Casimir inequalities for a spin-1 Heisenberg strip with three sites, one triangle and one square per cell

Each cell n ∈ ℤ has spins aₙ, bₙ and cₙ of length 1 (ħ = 1), and

H = Σₙ [aₙ·bₙ + bₙ·aₙ₊₁ + aₙ·cₙ + cₙ·aₙ₊₁ + 4 bₙ·bₙ₊₁].

Bound the ground-state energy per cell, e, in exact rationals by adding angular momenta.

Bounds and percentage ranges are rounded outwards (lower ends down, upper ends up), but a fraction's decimal after ≈ is rounded to the nearest. The gap and percentages come from the printed bounds.

Averaged over n, let x = ⟨aₙ·bₙ + bₙ·aₙ₊₁⟩/2, y = ⟨aₙ·cₙ + cₙ·aₙ₊₁⟩/2 and z = ⟨bₙ·bₙ₊₁⟩, so that e = 2x + 2y + 4z. A block here is two groups of spins, with one coupling inside each and one between them. The pairs in a group of total length A add up to [A(A + 1) − Σs(s + 1)]/2, and groups of lengths A ≥ B have a scalar product in [−B(A + 1), AB]. A block's lowest level, averaged over its images under the lattice's symmetries, is a linear inequality on the means, and a linear program combines these.

Single bonds give x ≥ −2, y ≥ −2 and z ≥ −2, so e ≥ −4 − 4 − 8 = −16.

Blocks of three spins:
- With b₁ + b₂ of length 0, 1 or 2, a₂·(b₁ + b₂) + 2 b₁·b₂ is at least 0 − 4 = −4, −2 − 2 = −4 or −3 + 2 = −1, so x + z ≥ −2 (the last optimum had −4).
- c₁·(a₁ + a₂) ≥ −1×(2 + 1), so y ≥ −3/2 (was −2).
- b₂·(b₁ + b₃) ≥ −1×(2 + 1), so z ≥ −3/2 (was −2).
Then e = 2(x + z) + 2y + 2z ≥ −4 − 3 − 3 = −10. An optimal point is x = −1/2, y = −3/2, z = −3/2. Such blocks of four, five or six gain nothing in x, y and z alone.

Bring in the uncoupled p = ⟨aₙ·bₙ₊₁ + bₙ·aₙ₊₂⟩/2 and q = ⟨bₙ·bₙ₊₂⟩, which must cancel in the end:
- With b₁ + a₂ + c₂ of length 0, 1, 2 or 3, −b₃·(b₁ + a₂ + c₂) + b₁·a₂ + b₁·c₂ + a₂·c₂ is at least 0 − 3 = −3, −1 − 2 = −3, −2 + 0 = −2 or −3 + 3 = 0, so x + y − p − q ≥ −3.
- With b₁ + a₂ + b₃ of length 0, 1, 2 or 3, 3 b₂·(b₁ + a₂ + b₃) + b₁·a₂ + b₁·b₃ + a₂·b₃ is at least 0 − 3 = −3, −6 − 2 = −8, −9 + 0 = −9 or −12 + 3 = −9, so 4x + 6z + p + q ≥ −9.
Then e = (2/5)(x + y − p − q) + (2/5)(4x + 6z + p + q) + (8/5)y + (8/5)z ≥ −6/5 − 18/5 − 12/5 − 12/5 = −48/5 = −9.6. An optimal point is x = −3/10, y = −3/2, z = −3/2, p = 1/5, q = 1.

All two-group blocks of up to six among seven consecutive spins (ordered a₁, b₁, c₁, a₂, …), with 13 unknowns, give e ≥ −19/2 = −9.5 from 8 inequalities, a separate certificate that is not printed. The uncoupled p and q were picked with hindsight, by trying subsets of the means in this program's certificate.

From above, take products of blocks in which two groups at full length are coupled to their least total spin. The projection theorem gives the moments, and a bond between blocks has their product. Periods of 1, 2 and 3 cells were searched.
- Single spins, repeated every two cells: point a₁, a₂, b₂ up and b₁, c₁, c₂ down. Then x = (−2×1 + 2×1)/4 = 0, y = −1 and z = −1, so e ≤ −6.
- Pairs: nothing lower was found.
- Up to five spins, repeated every three cells: couple a₁ + b₂ (spin 2) with b₁ + b₃ (spin 2) to a singlet, so that, for example, ⟨a₁·b₁⟩ = −3/2; couple c₁ + c₂ + c₃ (spin 3) with a₂ + a₃ (spin 2) to total spin 1, pointing up, so that, for example, ⟨c₁·a₂⟩ = −4/3, ⟨cᶻ₁⟩ = 2/3 and ⟨aᶻ₂⟩ = −1/2. Then x = (−3/2 + 5×0)/6 = −1/4, y = (−4×4/3 + 2×0)/6 = −8/9 and z = (−2×3/2 + 0)/3 = −1, so e ≤ −113/18 ≈ −6.2778.

Numerically, weighted clusters of 8 spins certify e ≥ −8.999 (0.3 s for the best cluster tried), and a matrix-product state of bond dimension 32 certifies e ≤ −8.452 (4 s). The gap between the rational bounds −19/2 (from all two-group blocks) and −113/18 is 3.22, about 38% of |e| ≈ 8.452. By the numerical bounds, the rational lower bound's own error is 15 to 33% of that gap.

The matrix-product state has x = −0.0621, y = −1.3930, z = −1.3856, p = 0.0418 and q = 0.7304 (uncertified). Its excess over −48/5, which includes its own error, is the sum of each inequality's slack times its multiplier:

inequality | slack | multiplier | product
x + y − p − q ≥ −3 | 0.7727 | 2/5 | 0.3091
4x + 6z + p + q ≥ −9 | 1.2102 | 2/5 | 0.4841
y ≥ −3/2 | 0.1070 | 8/5 | 0.1712
z ≥ −3/2 | 0.1144 | 8/5 | 0.1830

These products, from the rounded means, add up to 1.1474.

With coupling J on the z bonds, e = 2x + 2y + Jz. Keep to coupled pairs. Other blocks then matter too:
- a₂·(b₁ + c₁ + b₂ + c₂) ≥ −1×(4 + 1), so x + y ≥ −5/2.
- With b₁ + b₂ of length 0, 1 or 2, 2 a₂·(b₁ + b₂) + b₁·b₂ is at least 0 − 2 = −2, −4 − 1 = −5 or −6 + 1 = −5, so 4x + z ≥ −5.
- a₂·(c₁ + b₂ + c₂) ≥ −1×(3 + 1), so x + 2y ≥ −4.

J | optimal x, y, z | e ≥
0 to 2 | −1, −3/2, −1 | −5 − J
2 to 8 | −1/2, −3/2, −3/2 | −4 − (3/2)J